A one-dimensional cluster A₂BC with contact forces

The real line holds two bosons A of mass 2, one particle B of mass 1 and one particle C of mass 2. H = Σpᵢ²/2mᵢ + Σgᵢⱼδ(xᵢ − xⱼ) over six pairs (ħ = 1), where g(AA) = −1, g(AB) = −3, g(AC) = −2 and g(BC) = −3. Is A₂BC stable, and where is the bottom E of its spectrum?

Decimal bounds, including those on the margin of stability, are rounded outwards (lower ones down, upper ones up). Percentages come from the printed bounds.

A pair of reduced mass μ has the cusp exp(−κ|x|), with κ = −μg: κ(AA) = 1 × 1 = 1, κ(AB) = 3 × 2/3 = 2, κ(AC) = 2 × 1 = 2 and κ(BC) = 3 × 2/3 = 2. So A₂ is bound at −½ × 1 × 1 = −1/2, AB is bound at −½ × 2 × 3 = −3, AC is bound at −½ × 2 × 2 = −2 and BC is bound at −½ × 2 × 3 = −3.

Hall–Post: the internal kinetic energy is the sum of the pairs' relative ones with weights (mᵢ + mⱼ)/7, and each weight divides that pair's energy. That gives E ≥ −(1/2)/(4/7) − 2 × 3/(3/7) − 2 × 2/(4/7) − 3/(3/7) = −231/8 = −28.8750.

Barta: E is at least the least Hψ/ψ of any positive ψ. The product ψ of the six cusps cancels every δ, and decays in each gap at the rate a = Σκ of the pairs spanning it. With vᵢ = −∂ᵢ ln ψ/mᵢ, the six orderings up to reflection have
ordering | a | v | Hψ/ψ = −Σ½mv² | probability
AABC | 5, 8, 6 | −5/2, −3/2, 2, 3 | −25/4 − 9/4 − 2 − 9 = −39/2 | 105/694
AACB | 5, 8, 6 | −5/2, −3/2, 1, 6 | −25/4 − 9/4 − 1 − 18 = −55/2 | 105/694
ABAC | 5, 7, 6 | −5/2, −2, 1/2, 3 | −25/4 − 2 − 1/4 − 9 = −35/2 | 60/347
ABCA | 5, 7, 5 | −5/2, −2, 1, 5/2 | −25/4 − 2 − 1 − 25/4 = −31/2 | 72/347
ACAB | 5, 7, 6 | −5/2, −1, 1/2, 6 | −25/4 − 1 − 1/4 − 18 = −51/2 | 60/347
BAAC | 6, 7, 6 | −6, −1/2, 1/2, 3 | −18 − 1/4 − 1/4 − 9 = −55/2 | 50/347
The least value, in AACB and BAAC, proves E ≥ −55/2 = −27.5000. The probabilities go as 1/Πa, and averaging gives E ≤ −15077/694 ≤ −21.7247.

The v need not be a gradient. Squaring ∂ᵢ + mᵢvᵢ proves E ≥ −max Σ½mv² whenever the separation speeds of two neighbours, before and after their exchange, add up to at least −2g: 2 for AA, 6 for AB, 4 for AC and 6 for BC. The optimum rounds to this, with v reversed and negated in mirror images.
ordering | v | Σ½mv²
AABC | −2.61, −1.61, 1.67, 3.38 | 22.22305
AACB | −2.33, −1.33, 1, 5.29 | 22.18985
ABAC | −3.13, −1.83, 0.89, 3.14 | 22.12305
ABCA | −3.24, −1.81, 1.19, 2.94 | 22.19535
ACAB | −2.54, −0.9, 0.77, 5.34 | 22.1123
BAAC | −5.27, −0.57, 0.43, 2.79 | 22.18035
In ACAB, for instance, AC has 1.64 + 2.36 = 4 with CAAB, CA has 1.67 + 2.33 = 4 with AACB and AB has 4.57 + 1.43 = 6 with ACBA. Hence E ≥ −22.22305.

For an upper bound, let the rate in a gap depend freely on the two groups that it separates: a = 5.4 for A–ABC, 5.5 for B–A₂C, 6.2 for C–A₂B, 8 for A₂–BC and 7.3 for AB–AC.
ordering | probability | v | Σ½mv² | contacts Σga
AABC | 0.1472 | −2.7, −1.3, 1.8, 3.1 | 20.21 | −5.4 − 24 − 18.6 = −48
AACB | 0.1660 | −2.7, −1.3, 1.25, 5.5 | 25.67 | −5.4 − 16 − 16.5 = −37.9
ABAC | 0.1613 | −2.7, −1.9, 0.55, 3.1 | 19.01 | −16.2 − 21.9 − 12.4 = −50.5
ABCA | 0.1852 | −2.7, −1.9, 0.95, 2.7 | 17.29 | −16.2 − 21.9 − 10.8 = −48.9
ACAB | 0.1819 | −2.7, −0.95, 0.9, 5.5 | 24.13 | −10.8 − 14.6 − 16.5 = −41.9
BAAC | 0.1584 | −5.5, −0.9, 0.55, 3.1 | 25.85 | −16.5 − 7.3 − 12.4 = −36.2
The unrounded entries give E ≤ −21.9296, and sums of 3, 8 and 24 such functions, with identical particles told apart and then symmetrized, give −21.9718, −21.9967 and −22.0078 (1.3 s).

Against E ≤ −22.0078, relative gaps are 31% for Hall–Post, 25% for Barta and 0.73% for the unrounded v, whose bound is −22.1689 (20 ms). Uncertified, the optimum's multipliers (and the trial state) give probability 0.192 (0.185) to ACAB, 0.159 (0.174) to ABCA and 0.182 (0.171) to AACB, the trial state's three likeliest orderings, while ⟨δ⟩ is 2.72 (2.81) for AA, 3.16 (3.09) for AB, 3.24 (3.28) for AC and 3.24 (3.18) for BC.

The same bound on the fragments gives thresholds of at least −10.7621 for A + ABC, at least −8.4162 for C + A₂B, at least −5.7456 for B + A₂C, −5 for AB + AC and −7/2 for A₂ + BC. So A₂BC is stable, by at least 11.2457, or about 51% of |E|.